Barta's bound for the Heisenberg model on an 18-site fragment of the simple cubic lattice

For 18 spins 1/2, H = Σ Sᵢ·Sⱼ over 30 bonds: 1–2, 1–3, 1–6, 2–4, 2–7, 3–4, 3–8, 4–5, 4–9, 5–10, 6–7, 6–8, 7–9, 7–14, 8–9, 8–11, 9–10, 9–12, 9–15, 10–13, 10–16, 11–12, 12–13, 12–17, 13–18, 14–15, 15–16, 15–17, 16–18, 17–18. Bound the lowest energy E with total Sᶻ = 1, and the step from E to the lowest energy with Sᶻ = 2.

Bounds are rounded outwards (lower ones down, upper ones up) unless marked “about”. Errors and the step's range come from the printed bounds.

Rotating the sublattice {1,4,7,8,10,12,15,18} by π about z (Marshall) makes every exchange element −1/2, so E ≥ min Hψ/ψ for any ψ > 0 on the 43,758 configurations with 8 spins down. By Lieb–Mattis the ground state has spin (10 − 8)/2 = 1, so E is its energy. If a counts antiparallel bonds, ψ = 1 has Hψ/ψ = 7.5 − a. As a is at most 30 and averages 30×2×8×10/(18×17) = 800/51, −22.5 ≤ E ≤ −8.186.

Take ψ = tᵃ with t = 1.25. Exchanging an antiparallel bond's spins adds −½t^(the change in a) to the diagonal energy. The worst configuration at 12 of the 21 values of a:
a | configurations | down spins of the worst | Hψ/ψ
30 | 1 | {1,4,7,8,10,12,15,18} | −7.5 − ½(12t⁻⁴ + 12t⁻⁵ + 6t⁻⁸) ≥ −12.427
25 | 42 | {1,4,7,8,12,13,15,16} | −5 − ½(2t + 2 + 2t⁻¹ + 3t⁻² + 7t⁻⁴ + 6t⁻⁵ + 3t⁻⁶) ≥ −11.820
23 | 144 | {1,5,7,8,12,13,15,16} | −4 − ½(t² + 2 + 4t⁻¹ + 7t⁻² + 2t⁻³ + 5t⁻⁴ + 2t⁻⁵) ≥ −11.485
22 | 309 | {1,4,7,8,9,10,12,18} | −3.5 − ½(t⁸ + 1 + 2t⁻¹ + 6t⁻² + 8t⁻³ + 4t⁻⁴) ≥ −12.568
21 | 834 | {1,4,6,9,10,12,15,18} | −3 − ½(2t⁴ + 2t + 4 + 2t⁻¹ + 2t⁻² + 6t⁻³ + 3t⁻⁴) ≥ −12.282
19 | 2652 | {1,4,6,7,9,10,12,18} | −2 − ½(t⁶ + t⁴ + t³ + t² + 2 + 4t⁻¹ + 5t⁻² + 3t⁻³ + t⁻⁴) ≥ −12.059
17 | 5826 | {1,3,7,9,10,12,13,15} | −1 − ½(3t⁴ + 2t² + 4t + 2 + 4t⁻¹ + 2t⁻²) ≥ −11.965
15 | 6972 | {1,2,7,9,10,12,13,15} | −½(t⁶ + 2t⁴ + t³ + 3t² + 3t + 2 + 2t⁻¹ + t⁻²) ≥ −11.665
13 | 4098 | {2,4,6,7,9,10,12,13} | 1 − ½(t⁶ + 3t⁴ + 3t³ + 2t² + t + 3) ≥ −11.187
11 | 1092 | {1,2,5,6,7,13,14,18} | 2 − ½(t⁸ + t⁵ + 2t⁴ + 2t³ + 2t² + t + 2) ≥ −10.089
9 | 212 | {3,4,5,8…12} | 3 − ½(2t⁶ + 2t⁵ + t⁴ + 2t³ + 2t) ≥ −8.291
6 | 14 | {1…6,8,11} | 4.5 − ½(2t⁶ + 2t⁴ + 2t³) ≥ −3.710
The other values of a give at least −12.232, so E ≥ −12.568. Raising t worsens the row a = 22, and lowering it a = 30. Numerically, those values of a hold 7.7% and 15% of the true state's weight.

For comparison, H is the sum of the stars of 3 and 4 bonds around {1,4,7,8,10,12,15,18}, with the minima −(3 + 2)/4 and −(4 + 2)/4, so E ≥ −2×1.25 − 6×1.5 = −11.5.

The eigenvector certifies −10.73041 ≤ E ≤ −10.73040. Barta's and Rayleigh's bounds, each optimized, with parameters counted after symmetry and errors relative to that upper end:
  tᵃ (1 parameter, 0.1 s): −12.541 (17%) and −10.196 (5.0%)
  a factor per bond and site (8 parameters, 0.2 s): −11.538 (7.5%) and −10.408 (3.0%)
  + pairs at distance 2 (16 parameters, 0.4 s): −11.413 (6.4%) and −10.535 (1.8%)
  + all pairs (24 parameters, 0.6 s): −11.271 (5.0%) and −10.594 (1.3%)
Rayleigh's best t is about 1.337, and at its unrounded value Barta's bound is about −14.9.

With 7 spins down, such functions give [−10.493, −9.789]. So by them alone the step lies between −10.493 + 10.594 = 0.101 and −9.789 + 11.271 = 1.482. That sector's eigenvector certifies [−9.84490, −9.84489], and the two eigenvectors narrow the difference to [0.8855, 0.88552].